A rotor, row by row in Fourier space

(a) A particle on a ring has H = (p − 1/2)² + V on 2π-periodic functions, with p = −i d/dθ and V = −cos θ − 4 cos 3θ. Enclose its lowest energy E₀.
(b) As in (a), with V = −2 cos θ − 4 cos 3θ.

Bounds are rounded outwards (lower ones down, upper ones up). Gaps and percentages come from the rounded numbers as printed.

(a) On e^(inθ), H has the diagonal dₙ = (n − 1/2)², with −1/2 at distance 1 and −2 at distance 3. For weights wₙ > 0, 2|ab| ≤ ta² + b²/t with t = wₘ/wₙ on each link shows that H ≥ E if (dₙ − E)wₙ ≥ Σ|Hₙₘ|wₘ, summed over m ≠ n, in every row. Start from w = 1 and raise the weights to the least integers that work.

For E = −2 the weights are 2, 3, 5, 5, 3, 2 at n = −2, …, 3, and by symmetry half the rows suffice:
  n = 1: (9/4)·5 = 45/4 ≥ (1/2)(5 + 3) + 2(2 + 1) = 10
  n = 2: (17/4)·3 = 51/4 ≥ (1/2)(5 + 2) + 2(3 + 1) = 23/2
  n = 3: (33/4)·2 = 33/2 ≥ (1/2)(3 + 1) + 2(5 + 1) = 14
Further out w = 1, the left side is at least 57/4 and the right at most 27/2. So E₀ ≥ −2.

For E = −3/2 the weights are 2, 4, 7, 11, 22, 22, 11, 7, 4, 2 at n = −4, …, 5, and by symmetry half the rows suffice:
  n = 1: (7/4)·22 = 77/2 ≥ (1/2)(22 + 11) + 2(7 + 4) = 77/2
  n = 2: (15/4)·11 = 165/4 ≥ (1/2)(22 + 7) + 2(11 + 2) = 81/2
  n = 3: (31/4)·7 = 217/4 ≥ (1/2)(11 + 4) + 2(22 + 1) = 107/2
  n = 4: (55/4)·4 = 55 ≥ (1/2)(7 + 2) + 2(22 + 1) = 101/2
  n = 5: (87/4)·2 = 87/2 ≥ (1/2)(4 + 1) + 2(11 + 1) = 53/2
Further out w = 1, the left side is at least 127/4 and the right at most 35/2. So E₀ ≥ −3/2 = −1.5.

The amplitudes 1, 2, 4, 6, 13, 13, 6, 4, 2, 1 from n = −4 give E₀ ≤ [81/4 + 49 + 100 + 81 + 169/4 + 169/4 + 81 + 100 + 49 + 81/4 − (2 + 8 + 24 + 78 + 169 + 78 + 24 + 8 + 2) − 4(6 + 26 + 52 + 36 + 52 + 26 + 6)]/(1 + 4 + 16 + 36 + 169 + 169 + 36 + 16 + 4 + 1) = −156/113 < −1.380.

So −1.500 ≤ E₀ ≤ −1.380, a gap of 3.3% of the zero-point energy (3.59). Numerically (uncertified) E₀ ≈ −1.4080. On the same scale the lower bounds −2.000 and −1.500 miss it by 16% and 2.6%, and the upper by 0.78%.

(b) On e^(inθ), H has the diagonal dₙ = (n − 1/2)², with −1 at distance 1 and −2 at distance 3.

For E = −3 the weights are 2, 3, 4, 4, 3, 2 at n = −2, …, 3, and by symmetry half the rows suffice:
  n = 1: (13/4)·4 = 13 ≥ (4 + 3) + 2(2 + 1) = 13
  n = 2: (21/4)·3 = 63/4 ≥ (4 + 2) + 2(3 + 1) = 14
  n = 3: (37/4)·2 = 37/2 ≥ (3 + 1) + 2(4 + 1) = 14
Further out w = 1, the left side is at least 61/4 and the right at most 13. So E₀ ≥ −3.

For E = −12/5 the weights are 2, 5, 9, 16, 27, 27, 16, 9, 5, 2 at n = −4, …, 5, and by symmetry half the rows suffice:
  n = 1: (53/20)·27 = 1431/20 ≥ (27 + 16) + 2(9 + 5) = 71
  n = 2: (93/20)·16 = 372/5 ≥ (27 + 9) + 2(16 + 2) = 72
  n = 3: (173/20)·9 = 1557/20 ≥ (16 + 5) + 2(27 + 1) = 77
  n = 4: (293/20)·5 = 293/4 ≥ (9 + 2) + 2(27 + 1) = 67
  n = 5: (453/20)·2 = 453/10 ≥ (5 + 1) + 2(16 + 1) = 40
Further out w = 1, the left side is at least 653/20 and the right at most 23. So E₀ ≥ −12/5 = −2.4.

The amplitudes 1, 2, 4, 7, 12, 12, 7, 4, 2, 1 from n = −4 give E₀ ≤ [81/4 + 49 + 100 + 441/4 + 36 + 36 + 441/4 + 100 + 49 + 81/4 − 2(2 + 8 + 28 + 84 + 144 + 84 + 28 + 8 + 2) − 4(7 + 24 + 48 + 49 + 48 + 24 + 7)]/(1 + 4 + 16 + 49 + 144 + 144 + 49 + 16 + 4 + 1) = −973/428 < −2.273.

So −2.400 ≤ E₀ ≤ −2.273, a gap of 3.4% of the zero-point energy (3.70). Numerically (uncertified) E₀ ≈ −2.2960. On the same scale the lower bounds −3.000 and −2.400 miss it by 19% and 2.8%, and the upper by 0.62%.